CN¹²⁺ at a bond length of 6, lowest δ state: finding a lower bound with a short, complete proof

An electron moves around two fixed nuclei on the z axis: A, of charge 7, at z = −3, and B, of charge 6, at z = 3. Its distances are a from A and b from B. E is the lowest level with angular momentum 2 about the z axis. In atomic units, without the constant Coulomb energy between A and B,
  H = −∇²/2 + V, with V = −7/a − 6/b.
A large variational calculation gives E ≈ −3.70956 (computed), and the continuum for this symmetry starts at 0. The task is to prove a lower bound without a basis set, and to find an upper bound.

Use the prolate spheroidal coordinates λ = (a + b)/6 and μ = (a − b)/6, and let p = λ² − μ², so that λ ≥ 1, −1 ≤ μ ≤ 1 and V = μ/(3p) − 13λ/(3p). The lowest state is unique and has no nodes beyond those that its symmetry forces, so it is χ times a function of λ and μ, where χ = (x + iy)². As ∇²χ = 0, ∇²(χf) = χΔf, where Δf = ∇²f + 2∇χ·∇f/χ. Then
  |∇λ|² = (λ² − 1)/(9p), |∇μ|² = (1 − μ²)/(9p), ∇λ·∇μ = 0, Δλ = 2λ/(3p), Δμ = −2μ/(3p).

The local energy of φ = χ exp(−S) is
  W = Hφ/φ = V + ΔS/2 − |∇S|²/2.
For any state ψ of this form, integration by parts gives ⟨ψ|H − W|ψ⟩ = ∫|∇ψ − ψ∇φ/φ|²/2 ≥ 0, so E ≥ inf W (Barta's inequality). Here S must be finite inside the region. It may have cusps, but no kink across a surface, which would add a delta function to W. To be checked by hand, the proof must be short, so allow at most 25 terms in the numerator of W minus a constant, as one fraction in λ and μ. Limits are for ε → 0⁺. Proved bounds are rounded outwards, the window comes from the printed bounds, and its percentage is rounded up.

A beam search adds simple terms to S one at a time, within that limit, with constants sized from the variational calculation. At each step it keeps up to three forms of S, judged by their gap to the computed E and the length of the numerator, and in all it tries about 100. The steps below retrace the start of the winning form, and show in hindsight that all but the last fall short of the final bound. Each new term is compared with others that are picked afterwards, from those that do clearly worse, or from the best few of those that are too long for the search.

Start with S = αλ + βμ, for which
  W = −α²(λ² − 1)/(18p) − β²(1 − μ²)/(18p) + (α − 13)λ/(3p) + (1 − β)μ/(3p).
A search over simple configurations finds a few that bound inf W from above.
  At λ = 1, μ = 1 − ε (at B), εW tends to C₁ = α/6 − β/6 − 2, which must not be negative.
  At λ = 1.2, μ = −1 (on the axis, 0.60 from A), W is W₁ = −α²/18 + 10α/11 + 25β/33 − 415/33.
So inf W ≤ W₁ + 50C₁/11 = −α²/18 + 5α/3 − 65/3 = −55/6 − (α − 15)²/18. Whatever the coefficients, that is at most −9.1.

Some candidates for a term γf, with all the coefficients optimized (computed):
  f | terms in the numerator | best γ | inf W
  ln(2 − μ) | 11 | 20 | −3.76
  ln(2 − μ²) | 13 | 3.7 | −3.96
  μ²/(3 + λ) | 24 | −13 | −3.86
  μ²/λ | 13 | −4.2 | −3.98
Another candidate within the limit, 1/(2 − μ), does better at this step. But the winning form has f = ln(2 − μ), for which Δf = (6μ/(2 − μ) − (1 − μ²)/(2 − μ)²)/(9p), so that S = αλ + βμ + γ ln(2 − μ) and
  W = −α²(λ² − 1)/(18p) + (α − 13)λ/(3p) + (1 − β)μ/(3p) + γμ/(3p(2 − μ)) − γ(1 − μ²)/(18p(2 − μ)²) − (1 − μ²)(β − γ/(2 − μ))²/(18p).

Some candidates for a term δf, with all the coefficients optimized (computed):
  f | terms in the numerator | best δ | inf W
  λ/(1 + λ) | 26 | −2.3 | −3.750
  μ⁴/λ² | 33 | 0.10 | −3.750
  λμ² | 20 | 0.34 | −3.753
  λμ | 14 | no gain (meaning under about 1% of what is left to gain)
  μ³ | 15 | −0.31 | −3.732
The winning form has f = μ³, for which Δf = 2(μ − 4μ³)/(3p), so that S = αλ + βμ + γ ln(2 − μ) + δμ³.
The winning form has one more term, ln(λ), which raises inf W to about −3.7195 (computed). But no short proof is found beyond this step, so stop here.
This step's optimum has α ≈ 7.29, β ≈ 14.7, γ ≈ 20.8 and δ ≈ −0.308. To leave room to round the coefficients, aim for E ≥ −3.735. No short proof of that is found, nor of E ≥ −3.74, so settle for E ≥ −3.746. The best bound proved along the way is E ≥ −3.723, with S = 39λ/5 + 366μ/25 + 519 ln(2 − μ)/25 − 3μ³/10 − 3 ln(λ)/5, but its proof is not short enough to check by hand.

Round the coefficients to fractions one at a time, optimizing the rest again. Repeat with larger denominators, and keep the shortest proof found. With S = 7.3λ + 14.65μ + 20.75 ln(2 − μ) − 0.3μ³,
  p(V + 3.746) = 1873λ²/500 − 13λ/3 + μ/3 − 1873μ²/500
  pΔS/2 = 73λ/30 − 299μ/60 + 2μ³/5 + 83μ/(12(2 − μ)) − 83/(72(2 − μ)²) + 83μ²/(72(2 − μ)²)
  p|∇S|²/2 = 5329(λ² − 1)/1800 + (1 − μ²)(14.65 − 0.9μ² − 20.75/(2 − μ))²/18
The variables separate, as p(W + 3.746) = F + G with
  F = 5329/1800 − 19λ/10 + 7069λ²/9000
  G = −93μ/20 − 1873μ²/500 + 2μ³/5 + 83μ/(12(2 − μ)) − 83/(72(2 − μ)²) + 83μ²/(72(2 − μ)²) − (1 − μ²)(14.65 − 0.9μ² − 20.75/(2 − μ))²/18
Numerically, F is lowest near λ = 1.21, at 1.8115, and G near μ = 0.82, at −1.8043. As p > 0, it is enough to prove F ≥ 1.81 and G ≥ −1.81.
Clearing the denominators of F,
  N = 9000(F − 1.81) = 10355 − 17100λ + 7069λ²
Put λ = 1 + w, with w ≥ 0. Then
  N = 324 − 2962w + 7069w²
Rounding each coefficient down gives N ≥ 2Q, where
  Q = 162 − 1485w + 3530w²
    Its terms come closest to cancelling near w = 0.21, so try simple squares, including some that are small there, and choose among them by linear programming:
    = 100(1 − 5w)² + 61(1 − 4w)² + 1 + 3w + 54w²
Clearing the denominators of G,
  M = 36000(1.81 + G)(2 − μ)² = 72935 + 68790μ − 233644μ² − 207666μ³ + 221489μ⁴ + 157140μ⁵ − 47880μ⁶ − 6480μ⁷ + 1620μ⁸
Put μ = 1 − 2v, with 0 ≤ v ≤ 1. Then
  M = 26304 − 660960v + 4939088v² − 9248080v³ + 2809424v⁴ + 5616000v⁵ − 3064320v⁶ − 829440v⁷ + 414720v⁸
    = 400(1 − v²)(5 − 61v + 66v²)² + 2000(1 − v)(2 − 25v + 23v²)² + 115(1 − v²)(12 − 152v + 161v²)²/2 + 2000v⁷(6 − 7v)² + 5(1 − v)²(4 + 166v + 189v² + 60v³ + 6066v⁶ + 15600v⁷) + 2v²(1 − v)⁵(10500 + 86500v + 88139v²) + 4 + 10v + 3v² + 7v⁴/2 + 10v⁵ + 855v⁶/2 + 278v⁹
In the final forms, every term is a product of squares and of factors that are nonnegative in the allowed ranges, so W ≥ −3.746 everywhere, and E ≥ −3.746.

For an upper bound, try ψ = χP exp(−S), with S = αλ and P a polynomial. With the parameters optimized (computed), a constant polynomial gives −2.8360. Add up to three more terms, one at a time, for as long as each closes at least 5% of the gap to the computed E and leaves the working short.
For the first of them, 10 candidates are tried. The best, and a few of those that do clearly worse, would give:
  μ⁴: −3.3939
  λ²μ²: −3.2210
  λμ²: −3.2213
Keep μ⁴.
The other nine are tried for the next term, and are listed in the same way:
  λμ: −3.4527
  μ³: −3.6167
  λμ²: −3.3945
  μ: −3.4549
Keep μ³.
The other eight are tried for the next term. The best, μ, would give −3.6205, which gains too little, so it is not kept.

Take S = 7λ and P = 1 + 50μ⁴ − 33μ³. By the variational principle E ≤ ⟨WP² + |∇P|²/2⟩/⟨P²⟩, where ⟨X⟩ is the mean of X with weight |χ|² exp(−2S). Here
  W = V + ΔS/2 − |∇S|²/2 = (49 − 36λ + 6μ − 49λ²)/(18p)
  P² = 1 − 66μ³ + 100μ⁴ + 1089μ⁶ − 3300μ⁷ + 2500μ⁸
  |∇P|²/2 = (9801μ⁴ − 39600μ⁵ + 30199μ⁶ + 39600μ⁷ − 40000μ⁸)/(18p)
The volume element times |χ|² is proportional to (1 − μ²)²(λ² − 1)²(λ² − μ²), with μ from −1 to 1 and λ from 1 to ∞. Every integrand is then a polynomial times exp(−kλ), and the integrals Aₙ of λⁿ exp(−kλ) obey Aₙ = A₀ + nAₙ₋₁/k.
With the exact means, ⟨P²⟩ ≈ 41.0320 and ⟨WP² + |∇P|²/2⟩ ≈ −148.155, which proves E ≤ −3.6107.

Together, −3.746 ≤ E ≤ −3.6107, a window of 0.1353. The continuum for this symmetry starts at 0, so the state is bound, and the window is at most 3.8% of its binding energy.